Choosing operators to bound an ionization energy: 8 electrons in 6 orbitals of beryllium difluoride

Beryllium difluoride (BeF₂, SMILES F[Be]F, with its heavy atoms numbered from the left). It lies along z. Bond lengths in Å: Be–F3 1.37. We keep 8 electrons in 6 localized RHF/cc-pVDZ orbitals, and freeze the other 14. Filled in the mean field: 1 = σ(Be–F3), 2 = px(F1), 3 = px(F3), 4 = py(F3). Empty: 5 = px(Be), 6 = py(Be).

Let a_p and b_p remove an up and a down electron from orbital p, and E_pq = a_p†a_q + b_p†b_q. Then H = Σ h_pq E_pq + ½ Σ (pq|rs) (E_pq E_rs − δ_qr E_ps) is defined by these rounded integrals, with h_pq = h_qp and (pq|rs) = (qp|rs) = (rs|pq). Any others are set to zero. That can drop small repulsion integrals, apart from their mean field, which we add to h. With that and the rounding, this H is only a model of the active space. Energies are in millihartree.
h11 = −5764, h22 = −2709, h33 = −4823, h44 = −4822, h55 = −2435, h66 = −2448, h23 = 22, h25 = 20, h35 = 525, h46 = 524
(11|11) = 970, (11|22) = 219, (11|33) = 802, (11|44) = 802, (11|55) = 368, (11|66) = 368, (22|22) = 838, (22|33) = 197, (22|44) = 197, (22|55) = 340, (22|66) = 326, (33|33) = 838, (33|44) = 757, (33|55) = 340, (33|66) = 326, (44|44) = 838, (44|55) = 326, (44|66) = 340, (55|55) = 365, (55|66) = 331, (66|66) = 365
(13|13) = 130, (14|14) = 130, (15|15) = 11, (16|16) = 11, (25|25) = 45, (26|26) = 4, (34|34) = 40, (35|35) = 45, (36|36) = 4, (45|45) = 4, (46|46) = 45, (56|56) = 17
(11|23) = −5, (11|25) = 22, (11|35) = −110, (11|46) = −110, (22|23) = −7, (22|25) = −135, (22|35) = 19, (22|46) = 18, (33|23) = −7, (33|25) = 19, (33|35) = −135, (33|46) = −117, (44|23) = −6, (44|25) = 18, (44|35) = −117, (44|46) = −135, (55|23) = 2, (55|25) = 6, (55|35) = 6, (66|46) = 6
(13|15) = −20, (14|16) = −20, (23|25) = 3, (23|35) = 3, (23|46) = 2, (26|56) = 3, (34|36) = −9, (34|45) = −9, (34|56) = 7, (35|46) = 36, (36|45) = 4, (36|56) = 3, (45|56) = 3

Let E₁ be the lowest energy of this finite-basis H for 8 electrons with total spin 0 (sector 1), and E₂ that for 7 electrons with total spin 1/2 (sector 2), in the same orbitals. To bound E₂ − E₁ we need both energies from both sides. ⟨H⟩ is linear in the moments γ_pq = ⟨E_pq⟩ and Γ(pq|rs) = ⟨E_pq E_rs⟩ − δ_qr γ_ps, the spin-free one- and two-electron reduced density matrices (RDMs). As H is real, we can take the state to be real, with γ_pq = γ_qp and Γ(pq|rs) = Γ(rs|pq) = Γ(qp|sr). Minimizing ⟨H⟩ over all values of the moments that meet a chosen set of necessary conditions is a semidefinite program, and gives a lower bound (the variational 2-RDM method, or bootstrap).

Our operators are the excitations E_pq, the triplet excitations M_pq = √6 b_p†a_q, the singlet pairs S_pq = b_q a_p + b_p a_q, the triplet pairs T_pq = √6 a_q a_p, the hole pairs S† and T†, and c_p = √2 a_p and c†. The square roots only clear fractions. Averaging a state over all directions of its spin leaves γ and Γ unchanged, so we always do so, for trial states too. Then γ and Γ determine the averages of our operators' products. Normal ordering gives
⟨E_pq†E_rs⟩ = δ_pr γ_qs + Γ(qp|rs)
⟨M_pq†M_rs⟩ = 3δ_pr γ_qs − Γ(qp|rs) − 2Γ(qs|rp)
⟨S_pq†S_rs⟩ = Γ(pr|qs) + Γ(ps|qr)
⟨T_pq†T_rs⟩ = Γ(pr|qs) − Γ(ps|qr)
For holes, add 2δ_pq w_rs + 2δ_rs w_pq − δ_ps w_rq − δ_rq w_ps to each Γ(pq|rs), where w = δ − γ.

The N-representability conditions that we impose are:
- Sum rules, two for the number of electrons and one for the total spin: in sector 1, Σ γ_pp = 8, Σ_r Γ(pq|rr) = 7γ_pq and Σ_r Γ(pr|rq) = −2γ_pq, and in sector 2, Σ γ_pp = 7, Σ_r Γ(pq|rr) = 6γ_pq and Σ Γ(pq|qp) = −12.
- Box bounds: 0 ≤ γ_pp ≤ 2, 0 ≤ Γ(pp|qq) ≤ 4, and any other γ is within ±1 and Γ within ±2.
- ⟨A†A⟩ ≥ 0 for each single operator A above.
- The square O†O has ⟨O†O⟩ ≥ 0 for every real combination O of the operators in a chosen basis, so that their moment matrix ⟨A†B⟩ is positive semidefinite. It has a block for each type of operator, and the constant 1 counts as type E. Complete blocks give the P (S, T), Q (S†, T†) and G (E, M) conditions.

This H is small enough to diagonalize, so we do that first. To make a trial state for each sector, we take the main kets of its exact lowest state, and optimize and round their amplitudes. Each trial state, which we don't normalize, gives an upper bound. In its kets, pq creates the singlet pair a_p†b_q† + a_q†b_p†, pp creates a_p†b_p†, and a lone p creates a_p†.
ψ₁ = 1000|11 22 33 44⟩ − 29|11 22 33 66⟩ − 29|11 22 44 55⟩ − 28|11 33 44 55⟩ − 22|11 22 35 46⟩ + 13|11 22 33 46⟩ + 13|11 22 35 44⟩ + 6|11 25 33 44⟩ + 5|11 22 35 66⟩ + 5|11 22 46 55⟩ − 2|11 22 33 55⟩ + 2|11 22 34 56⟩ − 2|11 22 44 66⟩ − 2|11 33 44 66⟩ − 2|22 33 44 55⟩ − 2|22 33 44 66⟩ − |11 33 46 55⟩
Its energy is U₁ ≈ −21463.142, and its correlation energy, counted from its first ket, is 7.1. The orbitals hold 2.00, 2.00, 2.00, 2.00, 0.01 and 0.00 electrons, each rounded separately.

ψ₂ = 200|11 22 44 3⟩ − 118|11 33 44 2⟩ − 24|11 22 44 5⟩ − 21|11 22 46 3⟩ + 15|11 33 44 5⟩ − 9|11 44 55 3⟩ + 8|11 25 44 3⟩ + 5|11 44 55 2⟩ − 4|11 33 46 2⟩ + 4|11 33 66 2⟩ − 4|11 35 44 2⟩ + 4|11 35 46 2⟩ + 2|11 22 46 5⟩ + |11 46 55 3⟩
Its energy is U₂ ≈ −20864.658. The orbitals hold 2.00, 1.73, 1.24, 1.98, 0.02 and 0.02 electrons, each rounded separately. We also solve each sector with complete blocks beforehand, and use those bounds and the exact energies to decide when to stop.

Each sector's gap is its U minus its lower bound, a gain is a rise of that bound, and the window on E₂ − E₁ is the sum of the two gaps. We use one basis for both sectors. We start with the operators that come nearest to annihilating ψ₁:
Block E: all but the constant, E11, E22, E33, E44, E51, E52, E53, E54, E61, E62, E63 and E64
Block M: all but M51, M52, M53, M54, M61, M62, M63 and M64
Block S: S15, S16, S25, S26, S35, S36, S45, S46, S55, S56, S66
Block S†: all but S55†, S56† and S66†
Block T: all but T12, T13, T14, T23, T24 and T34
Block T†: all but T56†
Block c: c5, c6
Block c†: all but c5† and c6†
The bounds are then −21954 and −21381.

At each step we look for single operators or groups of up to three that would rule out either sector's minimizer, and shortlist them by cheap estimates that use the trial states. We try each candidate by solving both sectors again, and keep the one that narrows the window most per operator. Those that we show or work through are picked afterwards: the winner, the best for each sector alone, and a sample that favours the better ones. We give each with the lowest eigenvalue that its block would have at each sector's minimizer. It can gain only where that is negative. Choices are made before rounding, and ties or very near ties are broken arbitrarily. Gains, losses and computed bounds follow from the rounded gaps, so a very small gain or loss shows as zero. Moments, matrix entries, weights and other diagnostics are each rounded from unrounded values, so they can disagree in the last digits, or show as zero when small. Numbers are computed in floating point unless they are called proved. Proved bounds are rounded outwards, and their differences come from the printed numbers. By the minimizer we mean the optimal moments, taken near their analytic centre if they aren't unique.

The dual solution is a certificate: it writes ⟨H⟩ as the bound plus nonnegative terms, such as weighted squares. A term's slack is its value in ψ, so the slacks add up to the gap and show where the bound, or ψ, falls short. In a tight certificate, an operator's square can therefore have a large weight only if the operator nearly annihilates ψ. A certificate's split into squares isn't unique, so squares that we quote in different places can come from different splits.

Step 1. The gaps are 491 and 516. We try 20 candidates, and show 8.
Sector 1. Slack in each block or other part of the certificate, leaving out any that rounds to zero: box bounds 485, single operators 2, E 1, M 1, S† 1, T† 1.
Sector 1. The off-diagonal moments that lower the minimizer's energy most, relative to ψ₁, are Γ(35|46) = −2 (−0.09 in ψ₁; coefficient 72 in ⟨H⟩, counting every term with this moment), Γ(25|25) = −2 (−0.06 in ψ₁; coefficient 45 in ⟨H⟩), Γ(35|35) = −2 (−0.06 in ψ₁; coefficient 45 in ⟨H⟩) and Γ(46|46) = −2 (−0.06 in ψ₁; coefficient 45 in ⟨H⟩).
Sector 2. Slack by part: box bounds 492, E 2, M 2, S 4, S† 6, T 4, T† 6.
Sector 2. Terms with most slack, taking at most one from each block: 72(2 + Γ(35|46)) has 143; 45(2 + Γ(46|46)) has 89.
The minimizer in sector 2 has Γ(36|45) = −2 (0.01 in ψ₂; coefficient 8 in ⟨H⟩) and Γ(35|46) = −2 (−0.02 in ψ₂; coefficient 72 in ⟨H⟩). For A = S34† and B = S56†,
⟨A†A⟩ = 2 − γ33 − γ44 + Γ(33|44) + Γ(34|43) = 0.03
⟨A†B⟩ = Γ(35|46) + Γ(36|45) = −4, ⟨B†B⟩ = 2 − γ55 − γ66 + Γ(55|66) + Γ(56|65) = 1.97
So O = A + 0.8B has ⟨O†O⟩ = −5.1, against 1.2 in ψ₂.
add | eigenvalue in sector 1 | in sector 2 | gain in sector 1 | in sector 2
E53 | −2.0 | −2.2 | 222 | 214
E53, E64 | −3.1 | −3.3 | 312 | 304
E64 | −2.0 | −2.2 | 222 | 211
M54 | −6.0 | −6.6 | 105 | 94
M63 | −6.0 | −6.5 | 105 | 93
S22 | −4.0 | −4.1 | 96 | 93
S55†, S66† | −9.5 | −10 | 333 | 331
S56† | −3.1 | −3.2 | 32 | 33
We keep E53, which moves an electron from px(F3) to px(Be). The new certificate in sector 1 has E53 in the square of E46 + 0.63 E35 + 0.4 E66 + 0.17 E53 + …, with weight 211, and its cross terms with E53 supply all of the coefficient 72 of Γ(35|46) in ⟨H⟩.

Step 2. The gaps are 269.1 and 302. We try 20 candidates, and show 8.
The minimizer in sector 2 has Γ(16|16) = −2 (0.00 in ψ₂; coefficient 11 in ⟨H⟩), Γ(36|36) = −2 (0.00 in ψ₂; coefficient 4 in ⟨H⟩), γ11 = 2, γ33 = 1.83, γ66 = 0.08, Γ(11|11) = 2, Γ(13|13) = 0.00, Γ(33|33) = 1.67 and Γ(66|66) = 0.06. For O = S11† + S33† + S66†,
⟨O†O⟩ = [4 − 4γ11 + 2Γ(11|11)] + [4 − 4γ33 + 2Γ(33|33)] + [4 − 4γ66 + 2Γ(66|66)] + 4Γ(13|13) + 4Γ(16|16) + 4Γ(36|36) = 0.00 + 0.02 + 3.80 + 0.00 − 8.00 − 8.00 = −12.18, against 4.0 in ψ₂.
add | eigenvalue 1 | eigenvalue 2 | gain 1 | gain 2
E64 | −1.2 | −1.4 | 90.1 | 90
M51 | −3.7 | −3.8 | 21.9 | 22
S11 | −4.0 | −3.9 | 43.1 | 39
S11, S22, S44 | −8.0 | −8.5 | 228.3 | 216
S11, S44 | −6.3 | −6.8 | 136.0 | 125
S22 | −4.0 | −4.4 | 93.2 | 88
S34 | −1.5 | −1.9 | 17.5 | 17
S66† | −6.3 | −6.3 | 124.7 | 123
We keep S66†, which puts a singlet pair into py(Be). To see why S44† and S66† go together, note that S44†|11 22 33 66⟩ = S66†|11 22 33 44⟩. These kets have amplitudes −29 and 1000 in ψ₁, so they cancel in S44† + 0.029 S66†. Its square averages to 0.00025 in ψ₁, against 0.0036 for S44† alone. The new certificate in sector 1 has S66† in the square of S44† + 0.24 S11† + 0.09 S22† + 0.06 S66† + …, with weight 187, and its cross terms with S66† supply all of the coefficient 45 of Γ(46|46) in ⟨H⟩.

Step 3. The gaps are 144.4 and 179.1. We try 19 candidates, and show 6.
Sector 1. Terms with most slack: 45(2 + Γ(25|25)) has 87; 11(2 + Γ(15|15)) has 22.
The minimizer in sector 2 has Γ(25|25) = −2 (−0.07 in ψ₂; coefficient 45 in ⟨H⟩), γ22 = 1.64, γ55 = 0.07, Γ(22|55) = 0.00 and Γ(25|52) = 0.00. For O = M25 − 0.7 M52,
⟨O†O⟩ = [3γ55 − 2Γ(22|55) − Γ(25|52)] + 0.49[3γ22 − 2Γ(22|55) − Γ(25|52)] + 4.2Γ(25|25) = 0.21 + 2.41 − 8.40 = −5.78, against 2.3 in ψ₂.
add | eigenvalue 1 | eigenvalue 2 | gain 1 | gain 2
E51 | −1.2 | −1.3 | 21.9 | 21.9
M52 | −3.7 | −4.0 | 86.7 | 83.0
S22, S44 | −4.0 | −4.7 | 92.9 | 90.1
S34 | −1.5 | −1.9 | 17.7 | 17.6
S44 | −2.5 | −3.3 | 8.0 | 8.6
S55† | −5.2 | −5.3 | 119.7 | 120.2
We keep S55†, which puts a singlet pair into px(Be).

Step 4. The gaps are 24.68 and 58.9. We try 17 candidates, and show 9.
The minimizer in sector 2 has Γ(36|45) = −2 (0.01 in ψ₂; coefficient 8 in ⟨H⟩). For A = S34† and B = S56†,
⟨A†A⟩ = 2 − γ33 − γ44 + Γ(33|44) + Γ(34|43) = 0.02
⟨A†B⟩ = Γ(35|46) + Γ(36|45) = −2.46, ⟨B†B⟩ = 2 − γ55 − γ66 + Γ(55|66) + Γ(56|65) = 1.92
So O = A + 0.7B has ⟨O†O⟩ = −2.5, against 1.0 in ψ₂.
add | eigenvalue 1 | eigenvalue 2 | gain 1 | gain 2
E22 | −0.028 | −0.089 | 1.03 | 2.8
E33 | −0.028 | −0.043 | 1.04 | 1.5
E63 | −1.2 | −1.3 | 15.87 | 15.1
E64 | −0.044 | −0.13 | 5.08 | 6.6
M53 | −2.2 | −2.5 | 16.73 | 17.3
M54 | −1.0 | −1.4 | 18.73 | 16.8
M63 | −1.0 | −1.2 | 18.06 | 17.7
S56† | −1.5 | −1.7 | 17.77 | 19.4
T34 | −0.50 | −0.44 | 12.39 | 6.6
We keep S56†, which puts a singlet pair into px(Be) and py(Be).

Step 5. The gaps are 6.91 and 39.5. We try 24 candidates, and show 10.
The minimizer in sector 2 has γ33 = 1.76 (1.24 in ψ₂). For A = T34†, B = T45† and C = T56†,
⟨A†A⟩ = 6 − 3γ33 − 3γ44 + Γ(33|44) − Γ(34|43) = 0.07
⟨A†B⟩ = 3γ35 + Γ(34|45) − Γ(35|44) = −0.28, ⟨B†B⟩ = 6 − 3γ44 − 3γ55 + Γ(44|55) − Γ(45|54) = 1.56
⟨A†C⟩ = Γ(35|46) − Γ(36|45) = −0.82, ⟨B†C⟩ = 3γ46 + Γ(45|56) − Γ(46|55) = 0.09, ⟨C†C⟩ = 6 − 3γ55 − 3γ66 + Γ(55|66) − Γ(56|65) = 5.79
So O = A + 0.2B + 0.1C has ⟨O†O⟩ = −0.082, against 0.063 in ψ₂.
add | eigenvalue 1 | eigenvalue 2 | gain 1 | gain 2
E11, E22 | −0.023 | −0.19 | 1.24 | 26.0
E22 | −0.022 | −0.090 | 1.08 | 2.6
E22, E33 | −0.023 | −0.20 | 1.19 | 24.7
E44 | −0.024 | −0.044 | 1.10 | 1.4
E64 | −0.036 | −0.11 | 3.98 | 5.5
M52 | −0.0028 | −0.16 | 0.02 | 2.4
M53 | −0.0068 | −0.071 | 0.22 | 1.3
M63 | −0.012 | −0.0063 | 0.55 | 0.2
T34 | −0.035 | −0.039 | 0.98 | 0.2
T56† | −0.043 | −0.13 | 2.78 | 11.0
We keep T56†, which puts a triplet pair into px(Be) and py(Be).

Step 6. The gaps are 4.13 and 28.53. We try 26 candidates, and show 10.
Sector 2. Slack by part: E 6.0, M 5.9, S 0.9, S† 6.9, T 1.5, T† 7.3.
Sector 2. Terms with most slack: the square of E46 + 0.82 E35 − 0.52 E25 + 0.43 E66 + … with weight 34 has 4.1; the square of T23† + 0.21 T25† − 0.11 T35† with weight 49 has 3.3; the square of M65 − 0.38 M45 + 0.17 M56 + 0.06 M42 + … with weight 35 has 2.3.
The minimizer in sector 2 has Γ(33|46) = 0.37 (−0.12 in ψ₂; coefficient −234 in ⟨H⟩), γ22 = 1.54, γ33 = 1.50, γ66 = 0.05, Γ(22|22) = 1.12, Γ(22|33) = 2.15, Γ(22|46) = −0.05, Γ(33|33) = 1.03 and Γ(46|64) = 0.00. For O = E46 − 0.4 E33 + 0.3 E22,
⟨O†O⟩ = [γ66 + Γ(46|64)] + 0.16[γ33 + Γ(33|33)] + 0.09[γ22 + Γ(22|22)] − 0.8Γ(33|46) + 0.6Γ(22|46) − 0.24Γ(22|33) = 0.050 + 0.405 + 0.239 − 0.296 − 0.030 − 0.516 = −0.148, against 0.056 in ψ₂.
add | eigenvalue 1 | eigenvalue 2 | gain 1 | gain 2
1 | −0.011 | −0.025 | 1.37 | 0.25
E11 | −0.011 | −0.026 | 1.37 | 0.25
E22 | −0.011 | −0.018 | 1.34 | 0.20
E22, E33 | −0.011 | −0.22 | 1.44 | 17.39
E22, E33, E44 | −0.013 | −0.25 | 1.51 | 18.59
E33 | −0.011 | −0.077 | 1.37 | 0.83
E33, E64 | −0.026 | −0.12 | 3.76 | 2.11
E44, E64 | −0.026 | −0.068 | 3.76 | 1.84
M52, M64 | −0.0058 | −0.038 | 0.27 | 0.91
M64 | −0.0037 | −0.014 | 0.10 | 0.15
We keep E22 and E33. Note that E33|11 22 44 3⟩ = 0.5 E22|11 22 44 3⟩. So this ket of ψ₂ is annihilated by E33 − 0.5 E22. Its square averages to 0.59 in ψ₂, against 1.7 for E33 alone. The new certificate in sector 2 has E22 in the square of E46 + 0.73 E35 + 0.41 E22 − 0.35 E33 + …, with weight 120.

Step 7. The gaps are 2.686 and 11.14. We try 23 candidates, and show 7.
Sector 1. Terms with most slack: the square of E46 + 0.7 E35 + 0.23 E66 − 0.16 E33 + … with weight 194 has 1.5; the square of S44† − 0.23 S46† + 0.1 S11† + 0.07 S33† + … with weight 214 has 0.6.
Sector 2. Slack by part: single operators 0.1, E 4.3, M 0.4, S 0.7, S† 3.2, T 1.9, T† 0.5.
Sector 2. Terms with most slack: the square of E46 + 0.72 E35 + 0.41 E22 + 0.41 E66 + … with weight 114 has 2.6; the square of S22† + 0.41 S33† − 0.35 S25† + 0.29 S11† + … with weight 126 has 1.9; the square of T25 − 0.84 T35 − 0.04 T46 with weight 36 has 1.1.
The minimizer in sector 1 has Γ(35|46) = −0.120 (−0.091 in ψ₁; coefficient 72 in ⟨H⟩) and Γ(35|53) = −0.0006 (0.0008 in ψ₁; coefficient 45 in ⟨H⟩). For A = E35, B = E64 and C = E53,
⟨A†A⟩ = γ55 + Γ(35|53) = 0.0054
⟨A†B⟩ = Γ(35|46) = −0.120, ⟨B†B⟩ = γ44 + Γ(46|64) = 1.99
⟨A†C⟩ = Γ(35|35) = −0.074, ⟨B†C⟩ = Γ(35|64) = 0.01, ⟨C†C⟩ = γ33 + Γ(35|53) = 2.00
So O = A + 0.06B + 0.04C has ⟨O†O⟩ = −0.0045, against 0.0017 in ψ₁.
add | eigenvalue 1 | eigenvalue 2 | gain 1 | gain 2
1 | −0.00022 | −0.013 | 0.068 | 1.20
E44 | −0.0010 | −0.036 | 0.068 | 1.20
E54 | −0.00033 | −0.027 | 0.006 | 0.21
E64 | −0.014 | −0.067 | 2.478 | 3.53
M52 | −0.00085 | −0.036 | 0.010 | 0.38
M63 | −0.00010 | −0.0026 | 0.001 | 0.00
S44 | −0.0014 | −0.017 | 0.011 | 0.18
We keep E64, which moves an electron from py(F3) to py(Be).

Step 8. The gaps are 0.208 and 7.61. We try 22 candidates, and show 8.
The minimizer in sector 2 has Γ(25|25) = −0.16 (−0.07 in ψ₂; coefficient 45 in ⟨H⟩), Γ(35|55) = −0.008 (0.001 in ψ₂; coefficient 12 in ⟨H⟩), Γ(22|22) = 1.49, Γ(23|25) = −0.06, Γ(33|55) = 0.008, Γ(35|53) = 0.008 and Γ(55|55) = 0.015. For O = S55 + 0.8 S35 + 0.1 S22,
⟨O†O⟩ = 2Γ(55|55) + 0.64[Γ(33|55) + Γ(35|53)] + 0.02Γ(22|22) + 3.2Γ(35|55) + 0.4Γ(25|25) + 0.32Γ(23|25) = 0.030 + 0.010 + 0.030 − 0.026 − 0.064 − 0.019 = −0.039, against 0.0037 in ψ₂.
add | eigenvalue 1 | eigenvalue 2 | gain 1 | gain 2
E11 | −0.00019 | −0.012 | 0.023 | 0.69
E44 | −0.00044 | −0.021 | 0.026 | 0.70
E54 | −0.00025 | −0.0053 | 0.002 | 0.09
S22 | −0.0013 | −0.038 | 0.008 | 0.76
S23 | −0.000015 | −0.015 | 0.000 | 0.22
S33 | −0.0014 | −0.0081 | 0.008 | 0.13
S34 | 0 | −0.0028 | 0.000 | 0.06
T23 | 0.0023 | −0.026 | 0.000 | 0.62
We keep S22, which takes a singlet pair from px(F1).

Step 9. The gaps are 0.200 and 6.85. We try 19 candidates, and show 10.
Sector 2. Terms with most slack: the square of T25 − 0.99 T35 − 0.05 T46 with weight 34 has 1.1; the square of S22† + 0.65 S33† + 0.42 S11† − 0.36 S25† + … with weight 105 has 0.9; the square of M55 − 0.45 M66 + 0.38 M11 + 0.24 M22 + … with weight 8.7 has 0.6.
The minimizer in sector 2 has Γ(44|44) = 1.72 (1.96 in ψ₂) and Γ(22|35) = −0.177 (−0.143 in ψ₂; coefficient 38 in ⟨H⟩). For A = E35, B = E25, C = E22 and D = E44,
⟨A†A⟩ = γ55 + Γ(35|53) = 0.0376
⟨A†B⟩ = Γ(25|53) = −0.0085, ⟨B†B⟩ = γ55 + Γ(25|52) = 0.036
⟨A†C⟩ = Γ(22|35) = −0.1773, ⟨B†C⟩ = γ25 + Γ(22|25) = 0.170, ⟨C†C⟩ = γ22 + Γ(22|22) = 3.236
⟨A†D⟩ = Γ(35|44) = −0.092, ⟨B†D⟩ = Γ(25|44) = 0.097, ⟨C†D⟩ = Γ(22|44) = 3.226, ⟨D†D⟩ = γ44 + Γ(44|44) = 3.584
So O = A − 0.9B + 0.5C − 0.4D has ⟨O†O⟩ = −0.013, against 0.0072 in ψ₂.
add | eigenvalue 1 | eigenvalue 2 | gain 1 | gain 2
1 | −0.00013 | −0.0061 | 0.024 | 0.54
E44 | −0.00042 | −0.015 | 0.024 | 0.54
E52 | −0.0010 | −0.0027 | 0.011 | 0.09
E54 | −0.00012 | −0.0078 | 0.000 | 0.15
M51 | −0.000007 | −0.000001 | 0.000 | 0.00
M53 | −0.00069 | −0.030 | 0.001 | 0.44
M54 | −0.00032 | 0 | 0.001 | 0.00
S23 | −0.000002 | −0.020 | 0.000 | 0.41
S34 | 0 | −0.0026 | 0.000 | 0.05
T23 | 0.0024 | −0.027 | 0.000 | 0.89
We keep T23, which takes a triplet pair from px(F1) and px(F3). The new certificate in sector 2 has T23 in the square of T25 − 0.48 T35 + 0.06 T23 + 0.04 T46, with weight 55, and its cross terms with T23 supply 7.1 of the coefficient 38 of Γ(22|35) in ⟨H⟩.

Step 10. The gaps are 0.200 and 5.96. We try 19 candidates, and show 8.
Sector 2. Slack by part: E 1.5, M 0.5, S 1.0, S† 1.3, T 1.6, T† 0.1.
The minimizer in sector 1 has γ55 = 0.0054 (0.0059 in ψ₁) and γ25 = 0.0121 (0.0116 in ψ₁; coefficient 40 in ⟨H⟩). For A = E45, B = E42, C = E43 and D = E63,
⟨A†A⟩ = γ55 + Γ(45|54) = 0.000545
⟨A†B⟩ = γ25 + Γ(24|45) = 0.00071, ⟨B†B⟩ = γ22 + Γ(24|42) = 0.0042
⟨A†C⟩ = γ35 + Γ(34|45) = −0.00107, ⟨B†C⟩ = γ23 + Γ(24|43) = 0.0002, ⟨C†C⟩ = γ33 + Γ(34|43) = 0.0042
⟨A†D⟩ = Γ(36|45) = 0.0280, ⟨B†D⟩ = Γ(24|63) = 0.000, ⟨C†D⟩ = Γ(34|63) = −0.025, ⟨D†D⟩ = γ33 + Γ(36|63) = 1.99
So O = A − 0.2B + 0.2C − 0.01D has ⟨O†O⟩ = −0.00011, against 0.00029 in ψ₁.
add | eigenvalue 1 | eigenvalue 2 | gain 1 | gain 2
E11 | −0.00018 | −0.0089 | 0.022 | 0.59
E44 | −0.00042 | −0.016 | 0.024 | 0.60
E63 | −0.00014 | −0.0012 | 0.001 | 0.01
M51 | −0.000007 | −0.000001 | 0.000 | 0.00
S11 | −0.000031 | −0.000015 | 0.000 | 0.00
S24 | 0 | −0.012 | 0.000 | 0.26
S33 | −0.0028 | −0.0088 | 0.024 | 0.14
S34 | 0 | −0.0032 | 0.000 | 0.04
We keep E44, which counts the electrons in py(F3).

Step 11. The gaps are 0.176 and 5.36. We try 20 candidates, and show 8.
The minimizer in sector 2 has Γ(22|55) = 0.015 (0.027 in ψ₂) and Γ(22|25) = 0.098 (0.076 in ψ₂; coefficient −270 in ⟨H⟩). For A = S25, B = S22 and C = S23,
⟨A†A⟩ = Γ(22|55) + Γ(25|52) = 0.0169
⟨A†B⟩ = 2Γ(22|25) = 0.196, ⟨B†B⟩ = 2Γ(22|22) = 2.84
⟨A†C⟩ = Γ(22|35) + Γ(23|52) = −0.034, ⟨B†C⟩ = 2Γ(22|23) = 0.82, ⟨C†C⟩ = Γ(22|33) + Γ(23|32) = 1.01
So O = A − 0.1B + 0.1C has ⟨O†O⟩ = −0.0070, against 0.0015 in ψ₂.
add | eigenvalue 1 | eigenvalue 2 | gain 1 | gain 2
E52 | −0.0011 | −0.0065 | 0.011 | 0.28
E62 | −0.000002 | −0.00078 | 0.000 | 0.00
E63 | −0.00013 | −0.00049 | 0.000 | 0.01
M53 | −0.00024 | −0.019 | 0.000 | 0.21
M64 | −0.00080 | −0.0046 | 0.005 | 0.03
S23 | −0.000002 | −0.0079 | 0.000 | 0.33
S33 | −0.0026 | −0.010 | 0.023 | 0.28
S44 | −0.0020 | −0.00035 | 0.014 | 0.00
We keep S23, which takes a singlet pair from px(F1) and px(F3).

Step 12. The gaps are 0.176 and 5.03. We try 20 candidates, and show 6.
Sector 2. Terms with most slack: the square of E46 + 0.95 E35 + 0.72 E66 + 0.6 E22 + … with weight 79 has 0.8; the square of S33† + 0.98 S22† + 0.65 S11† + 0.27 S44† + … with weight 74 has 0.7; the square of T25 − 0.46 T35 + 0.07 T23 + … with weight 52 has 0.45.
The minimizer in sector 2 has Γ(22|66) = 0.017 (0.034 in ψ₂), Γ(22|44) = 3.32, Γ(22|46) = −0.279, Γ(24|42) = −1.67, Γ(24|62) = 0.134 and Γ(26|62) = −0.016. For O = S26 + 0.1 S24,
⟨O†O⟩ = [Γ(22|66) + Γ(26|62)] + 0.01[Γ(22|44) + Γ(24|42)] + 0.2[Γ(22|46) + Γ(24|62)] = 0.0010 + 0.0165 − 0.0290 = −0.0115, against 0.0053 in ψ₂.
add | eigenvalue 1 | eigenvalue 2 | gain 1 | gain 2
E62 | −0.000002 | −0.0035 | 0.000 | 0.03
M52 | −0.0023 | −0.013 | 0.011 | 0.20
S24 | 0 | −0.012 | 0.000 | 0.38
S33 | −0.0026 | −0.0073 | 0.023 | 0.13
S44 | −0.0020 | −0.00023 | 0.014 | 0.00
T24 | 0.0024 | −0.0080 | 0.000 | 0.16
We keep S24, which takes a singlet pair from px(F1) and py(F3). Note that S26|11 22 46 3⟩ = S24|11 22 44 3⟩. These kets have amplitudes −21 and 200 in ψ₂, so they cancel in S26 + 0.1 S24. Its square averages to 0.0053 in ψ₂, against 0.017 for S26 alone. The new certificate in sector 2 has S24 in the square of S26 − 0.14 S56 + 0.12 S45 + 0.07 S24 + …, with weight 51, and its cross terms with S24 supply 6.6 of the coefficient 36 of Γ(22|46) in ⟨H⟩.

Step 13. The gaps are 0.176 and 4.65. We try 19 candidates, and show 7.
Sector 1. Slack by part: E 0.031, M 0.011, S 0.019, S† 0.064, T† 0.051.
Sector 1. Terms with most slack: the square of S44† + 0.83 S33† + 0.74 S11† + 0.34 S22† + … with weight 109 has 0.031; the square of E35 + E46 + 0.24 E22 + 0.14 E32 + … with weight 150 has 0.023.
The minimizer in sector 2 has Γ(56|65) = −0.019 (−0.001 in ψ₂; coefficient 17 in ⟨H⟩) and Γ(45|54) = −0.0249 (−0.0227 in ψ₂; coefficient 4 in ⟨H⟩). For A = E45, B = E65 and C = E63,
⟨A†A⟩ = γ55 + Γ(45|54) = 0.00143
⟨A†B⟩ = Γ(45|56) = 0.00315, ⟨B†B⟩ = γ55 + Γ(56|65) = 0.0074
⟨A†C⟩ = Γ(36|45) = 0.015, ⟨B†C⟩ = γ35 + Γ(36|65) = −0.039, ⟨C†C⟩ = γ33 + Γ(36|63) = 1.30
So O = A − 0.5B − 0.03C has ⟨O†O⟩ = −0.00077, against 0.0030 in ψ₂.
add | eigenvalue 1 | eigenvalue 2 | gain 1 | gain 2
E52 | −0.0011 | −0.0075 | 0.011 | 0.21
E61 | 0 | −0.000015 | 0.000 | 0.00
E63 | −0.00013 | −0.00085 | 0.000 | 0.03
M52 | −0.0023 | −0.0077 | 0.011 | 0.07
M53 | −0.00025 | −0.013 | 0.000 | 0.13
S33 | −0.0026 | −0.0059 | 0.023 | 0.11
S34 | 0 | −0.0020 | 0.000 | 0.04
We keep E52, which moves an electron from px(F1) to px(Be). The new certificate in sector 2 has E52 in the square of E46 + 0.56 E25 − 0.3 E35 + 0.05 E52 + …, with weight 46.

Step 14. The gaps are 0.165 and 4.44. We try 20 candidates, and show 11.
Sector 2. Slack by part: E 1.79, M 0.08, S 0.78, S† 1.02, T 0.67, T† 0.10.
The minimizer in sector 1 has Γ(46|46) = −0.066 (−0.057 in ψ₁; coefficient 45 in ⟨H⟩) and Γ(46|66) = −0.00151 (−0.00121 in ψ₁; coefficient 12 in ⟨H⟩). For A = S66, B = S46 and C = S44,
⟨A†A⟩ = 2Γ(66|66) = 0.00415
⟨A†B⟩ = 2Γ(46|66) = −0.0030, ⟨B†B⟩ = Γ(44|66) + Γ(46|64) = 0.0049
⟨A†C⟩ = 2Γ(46|46) = −0.133, ⟨B†C⟩ = 2Γ(44|46) = 0.051, ⟨C†C⟩ = 2Γ(44|44) = 3.99
So O = A + 0.3B + 0.03C has ⟨O†O⟩ = −0.00068, against 0.00017 in ψ₁.
add | eigenvalue 1 | eigenvalue 2 | gain 1 | gain 2
E11 | −0.000005 | −0.000001 | 0.000 | 0.00
E51 | −0.000003 | −0.000009 | 0.000 | 0.00
M51 | −0.000009 | 0 | 0.000 | 0.00
M52 | −0.00028 | −0.010 | 0.002 | 0.14
M53 | −0.00070 | −0.012 | 0.002 | 0.16
M54 | −0.00014 | 0 | 0.001 | 0.00
S11 | −0.000031 | −0.000011 | 0.000 | 0.00
S33 | −0.0019 | −0.0044 | 0.016 | 0.10
S44 | −0.0019 | −0.00018 | 0.016 | 0.01
T24 | 0.0005 | −0.0089 | 0.000 | 0.12
T34 | 0.0005 | −0.00014 | 0.000 | 0.00
We keep M53, which moves an electron from px(F3) to px(Be) and flips its spin.

With 15 operators added, the gaps are 0.163 and 4.28. We stop here, because little is left to gain in this way. Complete blocks would leave 0.111 and 3.49.

The sum-of-squares certificate for the conditions that we chose, rounded to rational numbers and verified in exact arithmetic, proves E₁ ≥ −21463.305. These are some of its main squares:
weight | operator | slack
466 | M22 + 0.69 M44 + 0.69 M55 + 0.69 M66 + … | 0.001
352 | S22† − 0.05 S25† + 0.03 S55† + … | 0.003
154 | E35 + 0.95 E46 + 0.23 E22 + 0.14 E66 + … | 0.016
104 | M33 + 0.99 M55 + 0.99 M66 + 0.97 M44 + … | 0.002
The sum M44 + M66 is √6 times the spin-lowering operator of py(F3) and py(Be) together, whose spins largely cancel: its square averages to 0.00010 in ψ₁, against 0.0075 for M44 alone.

The sum-of-squares certificate for the conditions that we chose, rounded to rational numbers and verified in exact arithmetic, proves E₂ ≥ −20868.95. These are some of its main squares:
weight | operator | slack
196 | T34† + 0.13 T45† − 0.12 T24† − 0.07 T36† + … | 0.12
180 | S22† − 0.28 S25† − 0.1 S23† + 0.04 S55† + … | 0.28
146 | E46 + 0.49 E35 + 0.37 E22 + 0.32 E66 + … | 0.65
130 | S33† − 0.2 S23† − 0.18 S35† + 0.1 S25† + … | 0.14
Since T34† puts an electron into the nearly full py(F3), it nearly annihilates ψ₂, and its square averages to only 0.026 there.

With the trial states, we have proved −21463.31 ≤ E₁ ≤ −21463.14 and −20868.95 ≤ E₂ ≤ −20864.65, and so 594.19 ≤ E₂ − E₁ ≤ 598.66. In particular, sector 1 is the lower. This holds for this rounded H, and is not a bound for the real molecule. Our earlier diagonalization gave E₂ − E₁ ≈ 598.05.